How far apart must charges 1 and −1.05 be to hold a σ electron?

In atomic units and in the continuum, h = −∇²/2 − 1/r₁ + 1.05/r₂, with the centres fixed R apart. Bound R*, the infimum of the R at which h has a negative level with angular momentum 0 about the axis.

Bounds within the proof are rounded outwards (lower ones down, upper ones up), with P's coefficients rounded down. Gaps come from the printed bounds.

1. A positive supersolution. Put ξ = (r₁ + r₂)/R, η = (r₂ − r₁)/R, y = 1/(ξ + 1), x = (1 − η)/2 and ψ = yˢe^(βη)P(x). Then hψ/ψ is a positive multiple of GP/P − f, with
f = s(s − 1) − 2s²y − 0.05Rξ and GP = x(1 − x)(4βP′ − 4β²P − P″) + (1 − 2x)((2β − 2.05R)P − P′).
By Barta's inequality, P > 0 and GP ≥ P·sup f prove h ≥ 0 at this angular momentum. That carries over to all smaller R, since in units of R the operator R²h is linear in R, and purely kinetic at R = 0. x runs over [0, 1], where a polynomial is nonnegative if its coefficients' running sums are. Each P below has positive running sums.
At R = 0.76, s = 0.8 gives f = −0.122 − 1.28y − 0.038/y ≤ −0.122 − 2√(1.28·0.038) ≤ −0.56. With β = 0.5, P = 1 has GP + 0.56P = 0.002 + 0.116x + x², with running sums 0.002, 0.118, 1.118.
At R = 0.93, s = 0.8 gives f = −0.1135 − 1.28y − 0.0465/y ≤ −0.1135 − 2√(1.28·0.0465) ≤ −0.60. With β = 0.4, P = 1 − 0.507x has GP + 0.60P = 0.0005 + 0.0045955x + 0.653689x² − 0.32448x³, with running sums 0.0005, 0.0050955, 0.6587845, 0.3343045.
At R = 1, s = 0.8 gives f = −0.11 − 1.28y − 0.05/y ≤ −0.11 − 2√(1.28·0.05) ≤ −0.61. With β = 0.3, P = 1 − 0.84x + 0.139x² has GP + 0.61P = 0.0016x + 0.28524x² − 0.28294x³ + 0.05004x⁴, with running sums 0, 0.0016, 0.28684, 0.0039, 0.05394.

2. A bound state at R = 1.4. Take e^(−0.24ξ)Y with Y = 1 + 1.2η + 0.5η² + 0.08η³. The volume element is (ξ² − η²)dξ dη. So for charges Z₁ and Z₂ and a decay rate w in ξ, ⟨h⟩ = 2⟨w²(ξ² − 1) + (1 − η²)Y′²/Y² − R(Z₁ + Z₂)ξ − R(Z₁ − Z₂)η⟩/(R²⟨ξ² − η²⟩), with separate averages over ξ and η. The weight e^(−0.48ξ) on ξ > 1 gives ⟨ξ⟩ = 37/12 and ⟨ξ²⟩ = 997/72. Also
Y² = 1 + 2.4η + 2.44η² + 1.36η³ + 0.442η⁴ + 0.08η⁵ + 0.0064η⁶ and (1 − η²)Y′² = 1.44 + 2.4η + 0.136η² − 1.92η³ − 1.5184η⁴ − 0.48η⁵ − 0.0576η⁶.
The weight Y² has mean 99889/52500 on |η| < 1, and gives ⟨η⟩ = 56880/99889, ⟨η²⟩ ≈ 0.46524 and ⟨(1 − η²)Y′²/Y²⟩ ≈ 0.61673. So
⟨h⟩ ≈ 2(0.24²·12.847 + 0.61673 + 0.07·3.0833 − 2.87·0.56943)/(1.4²(13.847 − 0.46524)), and ⟨h⟩ ≤ −0.0047. The continuum starts at 0, so there is a level.

Result: 1 ≤ R* ≤ 1.4. Relative to the upper bound, 1.4, the gaps are 45.7% (degree 0), 33.6% (degree 1) and 28.6% (degree 2).

Second case. Bound R*, the infimum of the R at which h has a negative level with angular momentum 1 about the axis.

1. A positive supersolution. Put ξ = (r₁ + r₂)/R, η = (r₂ − r₁)/R, y = 1/(ξ + 1), x = (1 − η)/2 and ψ = ρe^(iφ)·yˢe^(βη)P(x), with ρ and φ cylindrical. Then hψ/ψ is a positive multiple of GP/P − f, with
f = s(s − 3) − 2s(s − 1)y − 0.05Rξ and GP = x(1 − x)(4βP′ − 4β²P − P″) + (1 − 2x)((4β − 2.05R)P − 2P′).
At R = 4.3, s = 2.2 gives f = −1.545 − 5.28y − 0.215/y ≤ −1.545 − 2√(5.28·0.215) ≤ −3.67. With β = 1.3, P = 1 has GP + 3.67P = 0.055 + 0.47x + 6.76x², with running sums 0.055, 0.525, 7.285.
At R = 4.8, s = 2.2 gives f = −1.52 − 5.28y − 0.24/y ≤ −1.52 − 2√(5.28·0.24) ≤ −3.77. With β = 1.9, P = 1 + 0.76x has GP + 3.77P = 0.01 + 0.0188x + 1.0944x² + 10.9744x³, with running sums 0.01, 0.0288, 1.1232, 12.0976.
At R = 5, s = 2.2 gives f = −1.51 − 5.28y − 0.25/y ≤ −1.51 − 2√(5.28·0.25) ≤ −3.80. With β = 1.5, P = 1 − 0.23x − 0.45x² has GP + 3.80P = 0.01 + 0.0035x + 0.7975x² + 3.555x³ − 4.05x⁴, with running sums 0.01, 0.0135, 0.811, 4.366, 0.316.
At R = 5.1, s = 2.2 gives f = −1.505 − 5.28y − 0.255/y ≤ −1.505 − 2√(5.28·0.255) ≤ −3.82. With β = 1.4, P = 1 − 0.52x − 0.43x² + 0.09x³ + 0.15x⁴ has GP + 3.82P = 0.005 − 0.0038x + 0.02865x² − 0.02605x³ + 2.68985x⁴ − 2.3739x⁵ + 1.176x⁶, with running sums 0.005, 0.0012, 0.02985, 0.0038, 2.69365, 0.31975, 1.49575.

2. A bound state at R = 6.1. Take ρe^(iφ)·e^(−0.7ξ)Y with Y = 1 + 2.5η + 3η² + 1.6η³. The prefactor is harmonic, so it only changes the weights. The weight (ξ² − 1)e^(−1.4ξ) on ξ > 1 gives ⟨ξ⟩ = 229/84 and ⟨ξ²⟩ = 1292/147. Also
Y² = 1 + 5η + 12.25η² + 18.2η³ + 17η⁴ + 9.6η⁵ + 2.56η⁶ and (1 − η²)Y′² = 6.25 + 30η + 53.75η² + 27.6η³ − 36.96η⁴ − 57.6η⁵ − 23.04η⁶.
The weight (1 − η²)Y² has mean 10561/3150 on |η| < 1, and gives ⟨η⟩ = 6336/10561, ⟨η²⟩ ≈ 0.42495 and ⟨(1 − η²)Y′²/Y²⟩ ≈ 2.5323. So
⟨h⟩ ≈ 2(0.7²·7.7891 + 2.5323 + 0.305·2.7262 − 12.505·0.59994)/(6.1²(8.7891 − 0.42495)), and ⟨h⟩ ≤ −0.00206.

Result: 5.1 ≤ R* ≤ 6.1. Relative to the upper bound, 6.1, the gaps are 29.5% (degree 0), 21.3% (degree 1), 18.0% (degree 2) and 16.4% (degree 4).

Third case. Bound R*, the infimum of the R at which h has a negative level with angular momentum 2 about the axis.

1. A positive supersolution. Put ξ = (r₁ + r₂)/R, η = (r₂ − r₁)/R, y = 1/(ξ + 1), x = (1 − η)/2 and ψ = ρ²e^(2iφ)·yˢe^(βη)P(x), with ρ and φ cylindrical. Then hψ/ψ is a positive multiple of GP/P − f, with
f = s(s − 5) − 2s(s − 2)y − 0.05Rξ and GP = x(1 − x)(4βP′ − 4β²P − P″) + (1 − 2x)((6β − 2.05R)P − 3P′).
At R = 10, s = 3.6 gives f = −4.54 − 11.52y − 0.5/y ≤ −4.54 − 2√(11.52·0.5) ≤ −9.34. With β = 1.9, P = 1 has GP + 9.34P = 0.24 + 3.76x + 14.44x², with running sums 0.24, 4, 18.44.
At R = 11, s = 3.6 gives f = −4.49 − 11.52y − 0.55/y ≤ −4.49 − 2√(11.52·0.55) ≤ −9.52. With β = 1.8, P = 1 − 0.8x has GP + 9.52P = 0.17 + 1.764x + 10.288x² − 10.368x³, with running sums 0.17, 1.934, 12.222, 1.854.
At R = 12, s = 3.7 gives f = −4.21 − 12.58y − 0.6/y ≤ −4.21 − 2√(12.58·0.6) ≤ −9.70. With β = 2.5, P = 1 + 0.03x − 0.67x² has GP + 9.70P = 0.01 + 0.043x + 1.679x² + 18.036x³ − 16.75x⁴, with running sums 0.01, 0.053, 1.732, 19.768, 3.018.

2. A bound state at R = 14. Take ρ²e^(2iφ)·e^(−1.1ξ)Y with Y = 1 + 3.4η + 6η² + 8η³ + 5η⁴. The weight (ξ² − 1)²e^(−2.2ξ) on ξ > 1 gives ⟨ξ⟩ = 10961/3971 and ⟨ξ²⟩ ≈ 8.5280. Also
Y² = 1 + 6.8η + 23.56η² + 56.8η³ + 100.4η⁴ + 130η⁵ + 124η⁶ + 80η⁷ + 25η⁸ and (1 − η²)Y′² = 11.56 + 81.6η + 295.64η² + 630.4η³ + 748.8η⁴ + 248η⁵ − 656η⁶ − 960η⁷ − 400η⁸.
The weight (1 − η²)²Y² has mean about 6.46508 on |η| < 1, and gives ⟨η⟩ ≈ 0.61231, ⟨η²⟩ ≈ 0.41725 and ⟨(1 − η²)Y′²/Y²⟩ = 79098/13583. So
⟨h⟩ ≈ 2(1.1²·7.528 + 5.8233 + 0.7·2.7603 − 28.7·0.61231)/(14²(8.5280 − 0.41725)), and ⟨h⟩ ≤ −0.00089.

Result: 12 ≤ R* ≤ 14. Relative to the upper bound, 14, the gaps are 28.6% (degree 0), 21.4% (degree 1) and 14.3% (degree 2).